A donor in an oblate valley

The masses along x, y and z are 1, 1 and 0.2. In effective atomic units H = ½p_x² + ½p_y² + 2.5p_z² − 1/r. Enclose E, the third level with L_z = m = 1 and odd parity under z → −z, in the 3D continuum.

Bounds are rounded outwards (lower ones down, upper ones up). Gaps and percentages come from the printed numbers.

Lowering every inverse mass to 1 leaves a Coulomb level with n = 5, so E ≥ −1/(2·1·5²) ≥ −0.02000.

To prove E ≥ ε, show that H − ε has at most two negative eigenvalues. For a share t of the kinetic energy, write H − ε = [t(p² + λ²)/2 − 1/r] + W. The bracket is diagonal in the Sturmians, which are Coulomb functions with the common exponent λ and ⟨1/r⟩ = 1. Its entries are tλn − 1, with n = radial nodes + ℓ + 1, so only the first few are negative. W is a sum of squares ‖Xψ‖². Projecting each Xψ on a few Sturmians can only lower it, and leaves a finite matrix (Bazley–Fox).

Take t = 1, λ = 0.16 and ε = −0.01281, so that W = 2p_z² + 0.00001. Drop the last term, which is positive. Let c₁ to c₉ be ψ's coefficients on (nℓ) = 3d, 4d, 5d, 5g, 6d, 6g, 7d, 7g, 7i. The bracket is nonnegative on all others, and on these it gives
  −0.52c₁² − 0.36c₂² − 0.2c₃² − 0.2c₄² − 0.04c₅² − 0.04c₆² + 0.12c₇² + 0.12c₈² + 0.12c₉².
Projected on n ≤ 6, the term in p_z² adds
  0.4096(c₁ + (31√6/192)c₂ − 0.03410c₃ − 0.6960c₄ − (√14/56)c₅ − (5√35/112)c₆ − (√14/112)c₇ − 0.1032c₈)²
  + 0.4650(c₂ + 0.4656c₃ + (2√21/217)c₄ − (8√21/217)c₅ − 0.6678c₆ − (4√21/217)c₇ − 0.2610c₈)²
  + 0.4778(c₃ + (√6/27)c₄ + (5√6/36)c₅ + (√15/81)c₆ − (2√6/27)c₇ − 0.5607c₈)²
  + 0.5333(c₄ + (√10/30)c₆ − (2√55/165)c₈ − (√77/11)c₉)²
  + 0.3429(c₅ + (2√10/45)c₆ + (2/3)c₇ + (2√55/45)c₈)²
  + 0.2074(c₆ + (√22/11)c₈ + 0.2162c₉)²
  + 0.1600(c₇)²
  + 0.1600(c₈)²
  + 0.1600(c₉)².
The sum has the diagonal −0.110, 0.169, 0.379, 0.536, 0.373, 0.417, 0.452, 0.546, 0.629. Eliminating c₉ down to c₁ gives the pivots 0.629, 0.540, 0.418, 0.358, 0.253, 0.206, 0.055, −0.354, −0.469. With only two negative pivots, E ≥ −0.01281.

Now every square is projected on n ≤ N + 1 and ℓ ≤ max ℓ + 1. The upper bound is Rayleigh–Ritz's on n ≤ N, with its own λ, and both are checked in interval arithmetic.
N | max ℓ | functions | λ | t | lower | upper | gap/binding | seconds, given λ
5 | 4 | 4 | 0.15 | 0.99997 | −0.0117 | −0.0073 | 0.44 | 0.04
7 | 6 | 9 | 0.15 | 0.94 | −0.01069 | −0.00915 | 0.15 | 0.04
9 | 8 | 16 | 0.15 | 0.9 | −0.01020 | −0.00973 | 0.047 | 0.05
12 | 11 | 30 | 0.15 | 0.89 | −0.010027 | −0.009978 | 0.0049 | 0.05
16 | 12 | 54 | 0.2 | 0.5 | −0.0100046 | −0.0099988 | 5.8e-4 | 0.06
22 | 14 | 98 | 0.2 | 0.5 | −0.01000227 | −0.01000174 | 5.3e-5 | 0.07
30 | 17 | 168 | 0.2 | 0.5 | −0.010002070 | −0.010001994 | 7.6e-6 | 0.1
42 | 21 | 310 | 0.25 | 0.32 | −0.0100020386 | −0.0100020367 | 1.9e-7 | 0.2
The binding energy obeys 0.0100020367 ≤ −E ≤ 0.0100020386, and relative gaps use its lower end. The earlier lower bounds fall short of the best upper one by 99.96% (heaviest mass) and 28% (the worked projection).

At N = 22 and ε = −0.01000227, W = 0.25(p_x² + p_y²) + 2.25p_z² + 0.00000227. Without the term in p_x² + p_y², the bound is −0.0143; without p_z², the bound is −0.028.

Keeping only the lowest angular momenta, at N = 22 and the same λ, with t searched afresh:
max ℓ | its weight in ψ at N = 42 (uncertified) | lower | upper
2 | 0.7066 | −0.0145 | −0.0073
4 | 0.2186 | −0.0113 | −0.00911
6 | 0.0615 | −0.01026 | −0.00976
8 | 0.0112 | −0.010049 | −0.009952
10 | 0.0017 | −0.0100098 | −0.0099926

The best Ritz function's moments (uncertified) are ⟨1/r⟩ ≈ 0.0200, ⟨x² + y²⟩ ≈ 2640, ⟨z²⟩ ≈ 2240, ⟨p_x² + p_y²⟩ ≈ 0.0107 and ⟨p_z²⟩ ≈ 0.00187.

Other levels, bounded the same way:
sector | level | lower | upper | level − E ≥ | ≤
m = 0, even in z | 1 | −0.269355 | −0.269334 | −0.259353 | −0.259331
m = 0, odd in z | 1 | −0.042784 | −0.042782 | −0.032782 | −0.032779
m = 1, even in z | 1 | −0.083655 | −0.083650 | −0.073653 | −0.073647
m = 1, odd in z | 1 | −0.024572 | −0.024570 | −0.014570 | −0.014567

Varying the mass along z:
mass along z | binding at least | at most
0.06 | 0.005419 | 0.005420
0.14 | 0.008431 | 0.008433
0.2 | 0.010002 | 0.010003
0.28 | 0.011665 | 0.011667